Two-electron density-matrix bounds for SnH₃⁺, (6e, 7o)

The model geometry is planar D3h, with these bond lengths in Å: each Sn–H 1.69. H is the Coulomb Hamiltonian of 6 electrons in the 7 natural orbitals of a ¹A₁ CASSCF/def2-SVP (core potential on Sn) solution, with 9 inner orbitals (4 a₁, 1 a₂, 2 b₁, 2 b₂) kept full. This finite model is defined by its integrals in double precision, and its lower bounds say nothing about the continuum.

Orbitals (C2v labels; main atomic weights; outer means beyond the valence shells):
1 (a₁): σ(Sn–H); Sn 5s 59%, H2/H3 1s 29%
2 (b₂): σ(Sn–H2, Sn–H3); H2/H3 1s 56%, Sn 5p 41%
3 (a₁): σ(Sn–H1); H1 1s 42%, Sn 5p 40%
4 (a₁): σ*(Sn–H); H2/H3 1s 41%, Sn 5s 38%
5 (b₂): σ*(Sn–H2, Sn–H3); Sn 5p 51%, H2/H3 1s 42%
6 (a₁): σ*(Sn–H1); Sn 5p 51%, H1 1s 29%
7 (b₁): partly outer

The determinant Φ with occupations |2220000⟩ lies at −214.7778 hartree. E is H's lowest singlet eigenvalue, in millihartree (mEh) from there, and −E will be called the correlation energy. How closely does each positivity condition bound E, and what does it forbid?

Energy bounds are rounded outwards (lower ones down, upper ones up). The gaps and percentages that follow come from the printed numbers, and are rounded down where marked ≥.

⟨H⟩ is linear in the one- and two-electron density matrices (the moments), so its minimum under conditions that every state obeys is a lower bound, here certified in interval arithmetic. The minimizing moments are called the optimum. With annihilators a, occupations n = a†a and their total N, ⟨B†B⟩ ≥ 0 for any linear combination B of monomials aa (D), a†a† (Q) or a†a (G). For aaa (T1) or a†aa (T2), the three-electron terms cancel in ⟨B†B + BB†⟩ ≥ 0. The moments are spin-invariant, and obey the sum rules ⟨X(N − 6)⟩ = ⟨XS_z⟩ = 0 for X = 1 or a†a. So the 6 electrons form 6 singlet and 9 triplet pairs, and the 8 holes 10 and 18. The 245 distinct moments fill blocks of these sizes.
operators | A₁ | A₂ | B₁ | B₂
D, Q, spin 0 | 14 | 2 | 4 | 8
D, Q, spin 1 | 7 | 2 | 4 | 8
G, spin 0 | 21 | 4 | 8 | 16
G, spin 1 | 21 | 4 | 8 | 16
T1, spin 1/2 | 40 | 16 | 20 | 36
T1, spin 3/2 | 8 | 8 | 7 | 12
T2, spin 1/2 | 124 | 48 | 61 | 110
T2, spin 3/2 | 48 | 24 | 27 | 48

H couples Φ by V = 73 mEh to a function with occupations |2022000⟩ that lies Δ = 988 above it, so those two alone reach about Δ/2 − √(V² + Δ²/4) = −5.4. Full CI (152 ¹A₁ functions) gives a state Ψ with the leading weights |2220000⟩ 0.953, |2022000⟩ 0.0065, |1121100⟩ 0.0064, |2202000⟩ 0.0056, |2111100⟩ 0.0040, |1211010⟩ 0.0038 and occupations 1.982, 1.963, 1.960, 0.048, 0.021, 0.020, 0.006. Ψ proves E ≤ −54.8502 and is numerically exact, so a lower bound's gap to that is its own slack. Among cheaper upper bounds, CISD (35 functions) gives −53.16, CISDT (80 functions) gives −53.53 and CISDTQ (130 functions) gives −54.8395.

In the ladder, Pauli caps each spin orbital at one electron. An eigenvalue is the least value of a condition's mean square over B with coefficients of norm 1, and the last column has those below −10⁻⁵ of the next two conditions, at each optimum.
conditions | E ≥ | gap | gap over −E | seconds | eigenvalues
D | −1271 | 1216.1498 | 2217% | 0.02 | Q −1.8, G −5.4
D+Pauli | −1105 | 1050.1498 | 1915% | 0.02 | Q −1.0, G −1.7
DQ | −92.9 | 38.0498 | 69% | 0.03 | G −0.11, T1 −0.048
DG | −61.85 | 6.9998 | 13% | 0.05 | Q −0.019, T1 −0.017
DQG | −60.20 | 5.3498 | 9.8% | 0.06 | T1 −0.0074, T2 −0.011
DQG+T1 | −55.850 | 0.9998 | 1.8% | 0.1 | T2 −0.0011
DQG+T2 | −54.8897 | 0.0395 | 0.072% | 0.5 | –
DQG+T1+T2 | −54.8895 | 0.0393 | 0.072% | 0.6 | –

D alone lets orbital 1 [σ(Sn–H)] hold 2.83 electrons, and Pauli closes 14% of the D gap.

The D+Pauli optimum violates Q, for example on orbitals 1 [σ(Sn–H)] and 3 [σ(Sn–H1)]. Take B₁ = a†₁↑a†₃↓ and B₂ = a†₃↑a†₃↓.
rounded mean of | Ψ | D+Pauli
B₁†B₁ = (1−n₁↑)(1−n₃↓) = 1 − n₁↑ − n₃↓ + n₁↑n₃↓ | 0.003 | −0.032
B₂†B₂ = (1−n₃↑)(1−n₃↓) = 1 − n₃↑ − n₃↓ + n₃↑n₃↓ | 0.015 | −0.124
B₁†B₂ = −(1 − n₃↓)a†₃↑a₁↑ | −0.003 | 0.528
The last column's −0.124 for B₂ is already impossible, and the cross term makes it worse. For B = B₁ − B₂, ⟨B†B⟩ = −0.032 − 0.124 − 2×0.528 = −1.212, against 0.024 in Ψ. In all, Q closes 96% of the D+Pauli gap. Imposing this 2×2 block alone gives E ≥ −1009, or 9.5% of the gain from Q. All of Q on these 2 orbitals gives E ≥ −893, or 21% of that gain.

The DQ optimum violates G, for example on orbitals 1 [σ(Sn–H)] and 3 [σ(Sn–H1)]. Take B₁ = a†₃↓a₁↓ and B₂ = a†₁↑a₃↑.
rounded mean of | Ψ | DQ
B₁†B₁ = n₁↓(1−n₃↓) = n₁↓ − n₁↓n₃↓ | 0.020 | 0.004
B₂†B₂ = (1−n₁↑)n₃↑ = n₃↑ − n₁↑n₃↑ | 0.009 | −0.004
B₁†B₂ = a†₁↓a₃↓a†₁↑a₃↑ = a†₁↑a†₁↓a₃↓a₃↑ | 0.004 | 0.015
The last column's −0.004 for B₂ is already impossible, and the cross term makes it worse. For B = B₁ − B₂, ⟨B†B⟩ = 0.004 − 0.004 − 2×0.015 = −0.030, against 0.021 in Ψ. In all, G closes 86% of the DQ gap. Imposing this 2×2 block alone gives E ≥ −91.8, or 3.4% of the gain from G. All of G on these 2 orbitals gives E ≥ −87.9, or 15% of that gain.

The DG optimum violates Q, for example on orbitals 2 [σ(Sn–H2, Sn–H3)], 3 [σ(Sn–H1)] and 4 [σ*(Sn–H)]. Take B₁ = a†₄↑a†₄↓, B₂ = a†₃↑a†₃↓ and B₃ = a†₂↑a†₂↓.
rounded mean of | Ψ | DG
B₁†B₁ = (1−n₄↑)(1−n₄↓) = 1 − n₄↑ − n₄↓ + n₄↑n₄↓ | 0.966 | 0.965
B₂†B₂ = (1−n₃↑)(1−n₃↓) = 1 − n₃↑ − n₃↓ + n₃↑n₃↓ | 0.015 | 0.013
B₃†B₃ = (1−n₂↑)(1−n₂↓) = 1 − n₂↑ − n₂↓ + n₂↑n₂↓ | 0.012 | 0.011
B₁†B₂ = a₄↓a₄↑a†₃↑a†₃↓ = a†₃↑a†₃↓a₄↓a₄↑ | −0.074 | −0.080
B₁†B₃ = a₄↓a₄↑a†₂↑a†₂↓ = a†₂↑a†₂↓a₄↓a₄↑ | −0.080 | −0.084
B₂†B₃ = a₃↓a₃↑a†₂↑a†₂↓ = a†₂↑a†₂↓a₃↓a₃↑ | 0.005 | −0.007
For B = B₁ + 4B₂ + 4B₃, the last column gives ⟨B†B⟩ = 0.965 + 16×0.013 + 16×0.011 − 8×0.080 − 8×0.084 − 32×0.007 = −0.187, against 0.326 in Ψ. In all, Q closes 24% of the DG gap. Imposing this 3×3 block alone gives E ≥ −61.82, or 1.8% of the gain from Q. All of Q on these 3 orbitals gives E ≥ −61.82, or 1.8% of that gain.

The DQG optimum violates T1, for example on orbitals 2 [σ(Sn–H2, Sn–H3)], 3 [σ(Sn–H1)], 4 [σ*(Sn–H)] and 5 [σ*(Sn–H2, Sn–H3)]. Take B₁ = a₃↓a₃↑a₂↑, B₂ = a₄↓a₄↑a₂↑ and B₃ = a₅↓a₅↑a₂↑ (braces are anticommutators).
rounded mean of | Ψ | DQG
{B₁†, B₁} = n₂↑n₃↑n₃↓ + (1−n₂↑)(1−n₃↑)(1−n₃↓) = 1 − n₂↑ − n₃↑ − n₃↓ + n₂↑n₃↑ + n₂↑n₃↓ + n₃↑n₃↓ | 0.9594 | 0.9657
{B₂†, B₂} = n₂↑n₄↑n₄↓ + (1−n₂↑)(1−n₄↑)(1−n₄↓) | 0.0111 | 0.0085
{B₃†, B₃} = n₂↑n₅↑n₅↓ + (1−n₂↑)(1−n₅↑)(1−n₅↓) | 0.0101 | 0.0084
{B₁†, B₂} = [n₂↑ + (1−n₂↑)]a†₃↑a†₃↓a₄↓a₄↑ = a†₃↑a†₃↓a₄↓a₄↑ | −0.0740 | −0.0861
{B₁†, B₃} = [n₂↑ + (1−n₂↑)]a†₃↑a†₃↓a₅↓a₅↑ = a†₃↑a†₃↓a₅↓a₅↑ | −0.0142 | −0.0068
{B₂†, B₃} = [n₂↑ + (1−n₂↑)]a†₄↑a†₄↓a₅↓a₅↑ = a†₄↑a†₄↓a₅↓a₅↑ | 0.0064 | 0.0066
For B = B₁ + 9B₂ − 5B₃, the last column gives ⟨B†B + BB†⟩ = 0.9657 + 81×0.0085 + 25×0.0084 − 18×0.0861 + 10×0.0068 − 90×0.0066 = −0.2116, against 0.3450 in Ψ. In all, T1 closes 81% of the DQG gap. Imposing this 3×3 block alone gives E ≥ −60.10, or 2.3% of the gain from T1. All of T1 on these 4 orbitals gives E ≥ −60.04, or 3.7% of that gain.

The DQG optimum violates T2, for example on orbitals 1 [σ(Sn–H)], 4 [σ*(Sn–H)] and 5 [σ*(Sn–H2, Sn–H3)]. Take B₁ = a†₁↓a₄↑a₁↑ and B₂ = a†₅↓a₅↑a₄↑.
rounded mean of | Ψ | DQG
{B₁†, B₁} = n₁↑(1−n₁↓)n₄↑ + (1−n₁↑)n₁↓(1−n₄↑) = n₁↓ − n₁↑n₁↓ + n₁↑n₄↑ − n₁↓n₄↑ | 0.0053 | 0.0006
{B₂†, B₂} = n₄↑n₅↑(1−n₅↓) + (1−n₄↑)(1−n₅↑)n₅↓ | 0.0010 | 0.0002
{B₁†, B₂} = −[n₄↑ + (1−n₄↑)]a†₁↑a†₅↓a₅↑a₁↓ = −a†₁↑a†₅↓a₅↑a₁↓ | −0.0004 | −0.0016
In the last column the cross term's size exceeds the Cauchy–Schwarz limit √(0.0006×0.0002) = 0.0003. For B = B₁ + B₂, ⟨B†B + BB†⟩ = 0.0006 + 0.0002 − 2×0.0016 = −0.0024, against 0.0055 in Ψ. In all, T2 closes 99.3% of the DQG gap. Imposing this 2×2 block alone gives E ≥ −60.17, or 0.6% of the gain from T2. All of T2 on these 3 orbitals gives E ≥ −60.16, or 0.8% of that gain.

The DQG+T1 optimum violates T2, for example on orbitals 5 [σ*(Sn–H2, Sn–H3)] and 7 [partly outer]. For B = a†₇↓a₇↑a₅↓, {B†, B} = n₅↓n₇↑(1−n₇↓) + (1−n₅↓)(1−n₇↑)n₇↓ = n₇↓ + n₅↓n₇↑ − n₅↓n₇↓ − n₇↑n₇↓ has the rounded mean 0.00000 in Ψ, but −0.00014 in that optimum. In all, T2 closes 96% of the DQG+T1 gap. Imposing this inequality alone gives E ≥ −55.843, or 0.7% of the gain from T2. All of T2 on these 2 orbitals gives E ≥ −55.843, or 0.7% of that gain.

The optima's moments, here and above, are uncertified. In this selection, n with no arrow counts both spins, and S is an orbital's spin.
rounded mean of | Ψ | DQG+T1+T2 | DQG+T1 | DQG | DQ
n₁ | 1.982 | 1.982 | 1.981 | 1.976 | 1.968
n₂ | 1.963 | 1.963 | 1.962 | 1.962 | 1.954
n₃ | 1.960 | 1.960 | 1.959 | 1.958 | 1.951
n₄ | 0.048 | 0.048 | 0.049 | 0.048 | 0.049
n₅ | 0.021 | 0.021 | 0.021 | 0.024 | 0.032
n₆ | 0.020 | 0.020 | 0.021 | 0.024 | 0.032
n₇ | 0.006 | 0.006 | 0.007 | 0.007 | 0.015
a†₄↑a†₄↓a₂↓a₂↑ | −0.080 | −0.080 | −0.080 | −0.089 | −0.102
a†₄↑a†₄↓a₃↓a₃↑ | −0.074 | −0.074 | −0.075 | −0.086 | −0.086
a†₆↑a†₆↓a₃↓a₃↑ | −0.058 | −0.058 | −0.060 | −0.061 | −0.107
S₄·S₅ | −0.008 | −0.008 | −0.007 | −0.007 | −0.009
S₄·S₆ | −0.007 | −0.007 | −0.007 | −0.006 | −0.001

So −54.8895 ≤ E ≤ −54.8502. CISD provably holds at least 53.16/60.20 ≥ 88.3% of the correlation energy by DQG, and 53.16/54.8895 ≥ 96.8% by DQG+T1+T2.